Sturmian bounds for Li₃H₃¹¹⁺ as a piece of the body-centred cubic lattice

Nuclei 1–6, of charges 3, 1, 3, 1, 1, 3, are fixed at (0,0,0), (0,0,2), (1,1,1), (1,3,3), (2,2,2) and (3,3,3), in units of 0.8/√3. An electron in ℝ³, at distances r₁, …, r₆ from them, has H = −½Δ − 3/r₁ − 1/r₂ − 3/r₃ − 1/r₄ − 1/r₅ − 3/r₆ in atomic units. We enclose its ground energy E.

Bounds are rounded outwards (lower ones down, upper ones up), and the ratios Mv/v up for E's lower bound and down for its upper one. Gaps and percentages of −E come from the printed bounds.

The point group is C₁, and no two sites are equivalent. The table gives the distances Rᵢⱼ, the potential of the other charges Zⱼ, and ⟨H⟩ (rounded up) in each nucleus's own 1s orbital. Distances, overlaps and matrices are shown rounded, but used unrounded.
site | to 1 | to 2 | to 3 | to 4 | to 5 | to 6 | Σ Zⱼ/Rᵢⱼ | 1s energy
1 | 0 | 0.924 | 0.8 | 2.01 | 1.6 | 2.4 | 7.20 | −11.5
2 | 0.924 | 0 | 0.8 | 1.53 | 1.31 | 2.01 | 9.91 | −7.77
3 | 0.8 | 0.8 | 0 | 1.31 | 0.8 | 1.6 | 8.89 | −13.2
4 | 2.01 | 1.53 | 1.31 | 0 | 0.8 | 0.924 | 8.94 | −7.45
5 | 1.6 | 1.31 | 0.8 | 0.8 | 0 | 0.8 | 11.4 | −8.38
6 | 2.4 | 2.01 | 1.6 | 0.924 | 0.8 | 0 | 5.95 | −10.4
Site 3 gives E ≤ −13.2, and merging all 12 units of charge gives E ≥ −72.

In the inner product of −½Δ + k²/2, k/rᵢ = Σₙ Pᵢₙ/n, where Pᵢₙ projects on the n² Sturmians of shell n about site i (hydrogen orbitals, all with exponent k). So H ≥ −k²/2 exactly when K = Σ ZᵢPᵢₙ/n is at most k (Birman–Schwinger). Past shell N, replacing 1/n by 1/(N+1) raises K and gives a lower bound on E, while replacing it by 0 gives an upper bound. As Σₙ Pᵢₙ = 1, either leaves a finite matrix.

For N = 1, K ≤ 6 + ½Σ ZᵢPᵢ₁, and that sum's nonzero eigenvalues are those of Mᵢⱼ = S(Rᵢⱼ)Zⱼ, with the overlap S(R) = (1+kR)e^(−kR). For a positive v, the top one lies between the least and greatest (Mv)ᵢ/vᵢ (Collatz–Wielandt). At k = 7.6, S(0.8) = 0.016, S(0.924) = 0.0072, S(1.31) = 0.00053 and the rest are under 0.0005. Here are M and a v:
M | 1 | 2 | 3 | 4 | 5 | 6 | v | Mv/v
1 | 3 | 0.007 | 0.049 | <0.001 | <0.001 | <0.001 | 1 | 3.056
2 | 0.021 | 1 | 0.049 | <0.001 | 0.001 | <0.001 | 1 | 1.071
3 | 0.049 | 0.016 | 3 | 0.001 | 0.016 | <0.001 | 1 | 3.082
4 | <0.001 | <0.001 | 0.002 | 1 | 0.016 | 0.021 | 1 | 1.040
5 | <0.001 | 0.001 | 0.049 | 0.016 | 1 | 0.049 | 1 | 1.115
6 | <0.001 | <0.001 | <0.001 | 0.007 | 0.016 | 3 | 1 | 3.024
So K ≤ 6 + 3.082/2 ≤ 7.6, and E ≥ −28.88.
For the upper bound, K ≥ Σ ZᵢPᵢ₁. At k = 3.7, S(0.8) = 0.205, S(0.924) = 0.145, S(1.31) = 0.046, S(1.53) = 0.023, S(1.6) = 0.019, S(2.01) = 0.0049 and S(2.4) = 0.0014. Here are M and a v:
M | 1 | 2 | 3 | 4 | 5 | 6 | v | Mv/v
1 | 3 | 0.145 | 0.616 | 0.005 | 0.019 | 0.004 | 10 | 3.741
2 | 0.434 | 1 | 0.616 | 0.023 | 0.046 | 0.015 | 4 | 3.827
3 | 0.616 | 0.205 | 3 | 0.046 | 0.205 | 0.056 | 11 | 3.704
4 | 0.015 | 0.023 | 0.139 | 1 | 0.205 | 0.434 | 1 | 4.256
5 | 0.056 | 0.046 | 0.616 | 0.205 | 1 | 0.616 | 3 | 3.983
6 | 0.004 | 0.005 | 0.056 | 0.145 | 0.205 | 3 | 2 | 3.717
So K reaches 3.704 ≥ 3.7, and E ≤ −6.845.

More shells, with k tuned, give these bounds in interval arithmetic.
N | functions | tail 12/(N+1) | lower | upper | gap/(−E) | time
1 | 6 | 6 | −28.4 | −6.9 | 159% | 50 ms
2 | 30 | 4 | −18.8 | −9.1 | 72% | 40 ms
3 | 84 | 3 | −15.8 | −10.8 | 37% | 60 ms
4 | 180 | 12/5 | −14.7 | −11.8 | 21% | 0.1 s
6 | 546 | 12/7 | −13.92 | −13.09 | 6.1% | 0.4 s
8 | 1224 | 4/3 | −13.77 | −13.47 | 2.2% | 2.4 s
9 | 1710 | 6/5 | −13.74 | −13.53 | 1.6% | 4.2 s
From N = 6 to 9 the gap falls like N^−3.4. The upper bound passes site 3's −13.2 by N = 8. An uncertified Ritz calculation in 321 Gaussians gives −13.66.

A cut only misprices the weight beyond it. Here, uncertified, are the N = 9 trial state's weights ⟨Pᵢₙ⟩ in percent, the Gaussians' ⟨1/rᵢ⟩ = −∂E/∂Zᵢ, and the same derivative of the N = 2 lower bound.
site | n=1 | 2 | 3 | 4 | 5 | 6 | 7 | 8 | n>8 | ⟨1/rᵢ⟩ | at N=2
1 | 19.6 | 25.1 | 29.8 | 16.2 | 4.3 | 1.6 | 1.0 | 0.5 | 1.9 | 1.72 | 3.68
2 | 5.2 | 24.4 | 41.1 | 19.8 | 3.0 | 2.1 | 1.1 | 0.7 | 2.6 | 1.30 | 1.93
3 | 63.8 | 25.2 | 7.6 | 1.6 | 0.8 | 0.2 | 0.2 | 0.1 | 0.5 | 2.83 | 3.95
4 | 0.3 | 2.0 | 8.9 | 22.3 | 29.2 | 18.5 | 7.4 | 3.6 | 7.8 | 0.718 | 1.86
5 | 3.8 | 14.7 | 31.2 | 28.2 | 12.1 | 3.8 | 1.7 | 0.8 | 3.7 | 1.11 | 1.88
6 | 0.2 | 0.7 | 2.9 | 9.6 | 20.5 | 25.7 | 17.7 | 8.5 | 14.2 | 0.588 | 1.86
So ⟨−½Δ⟩ ≈ −13.66 + 3×1.72 + 1.30 + 3×2.83 + 0.718 + 1.11 + 3×0.588 ≈ 4.9. Cutting only some sites from 6 shells to 2 drops the lower bound from −13.92 to −15.95 for {6} (15% of −E), −14.45 for {4} (3.9%), −14.43 for {1} (3.8%), −14.22 for {5} (2.2%), −14.09 for {2} (1.3%) and −14.09 for {3} (1.3%).

Multiplying every length by t, at N = 6, with the nuclear repulsion U ≥ 48.19/t:
t | E | gap/(−E) | E + U at least
0.25 | [−32.28, −32.13] | 0.47% | 160
0.5 | [−21.41, −21.13] | 1.3% | 74.9
0.75 | [−16.61, −16.10] | 3.2% | 47.6
1 | [−13.92, −13.09] | 6.3% | 34.2
1.25 | [−12.3, −11.0] | 12% | 26.2
1.5 | [−11.2, −9.5] | 18% | 20.9
2 | [−10.1, −7.7] | 31% | 13.9
E rises with t (Lieb–Simon), so each row's lower bound holds out to the next, starting from −72 at t = 0. That keeps E + U above Li²⁺'s −4.5 for all t ≤ 2.